A particle in a convex pentagon

The vertices are A(0, 0), B(3, 0), C(3, 2), D(1, 3) and E(0, 1). Bound the lowest eigenvalue λ of the continuum −∇² with hard walls.

Bounds are rounded outwards (lower ones down, upper ones up), and mean energies are rounded up. Gaps and errors come from the printed bounds.

Each side has a linear function d that vanishes on it, and a point's distance from it is d/|∇d|.

side | function | length | value at (3/2, 3/2) | length/distance
AB | d₁ = y | 3 | 3/2 | 2
BC | d₂ = 3 − x | 2 | 3/2 | 4/3
CD | d₃ = 7 − x − 2y | √5 | 5/2 | 2
DE | d₄ = 2x + 1 − y | √5 | 5/2 | 2
EA | d₅ = x | 1 | 3/2 | 2/3

The area is S = 7, the perimeter P = 10.472, and the last column adds up to Q = 8.0000. As 5d₁ + 2d₃ + d₄ = 15, the inradius is R ≤ 15/(5 + 2√5 + √5) ≤ 1.282. With j = 2.4048255… the first zero of J₀, the classical inequalities for convex regions give:

name | inequality | bound
Hersch | λ ≥ (π/2R)² | 1.501
Makai | λ ≥ (πP/4S)² | 1.380
Faber–Krahn | λ ≥ πj²/S | 2.595
Pólya–Szegő | λ ≤ j²Q/2S | 3.305
Pólya | λ ≤ (πP/2S)² | 5.523

Next, |∇ψ|² = (∂yψ)² + (∂xψ)². The longest chords in these directions are 3×(0, 1) (between D and (1, 0)) and 3×(1, 0) (between E and (3, 1)). On a chord t×v, the squared derivative along v costs at least π²/t², so λ ≥ π²(1/9 + 1/9) ≥ 2.193.

Barta's bound is the infimum of −∇²φ/φ for a positive φ. With φ = d₁ d₂^0.6 d₃^0.7 d₄^0.9 d₅^0.1 that ratio is

0.24/d₂² + 1.05/d₃² + 0.45/d₄² + 0.09/d₅² + 2.8/(d₁d₃) + 1.8/(d₁d₄) − 0.84/(d₂d₃) + 2.16/(d₂d₄) + 0.12/(d₂d₅) + 0.14/(d₃d₅) − 0.36/(d₄d₅).

Exact Bernstein coefficients on 14 triangles show it to be at least 1.91. At (1.6, 1.3), where d = (1.3, 1.4, 2.8, 2.9, 1.6), it is 1.917. This bound is below Faber–Krahn's.

Crouzeix–Raviart elements prove λ₂ ≥ 6.61, so Temple's bound is mean − variance/(6.61 − mean). The trial states are d₁d₂d₃d₄d₅ times a polynomial. The mean energy and variance below belong to the polynomial that is best for Temple, and Rayleigh's upper bound has its own.

degree | terms | mean | variance | Temple | Rayleigh | gap/Rayleigh | time
0 | 1 | 3.036 | 2.497 | 2.337 | 3.036 | 23% | 7 ms
1 | 3 | 2.977 | 1.448 | 2.578 | 2.890 | 11% | 8 ms
2 | 6 | 3.099 | 1.63 | 2.634 | 2.863 | 8.0% | 10 ms
4 | 15 | 3.22313 | 1.5823 | 2.755 | 2.844 | 3.1% | 20 ms
6 | 28 | 3.2141 | 1.463 | 2.783 | 2.840 | 2.0% | 30 ms
8 | 45 | 3.211 | 1.41 | 2.796 | 2.8376 | 1.5% | 40 ms

Lehmann–Goerisch with 446 quintic finite-element functions gives 2.836234 ≤ λ ≤ 2.836236. Measured from the latter, Temple's error at degree 8 is about 29 times Rayleigh's. At E, with 153.4°, ψ grows as r^1.17, but these polynomials as r².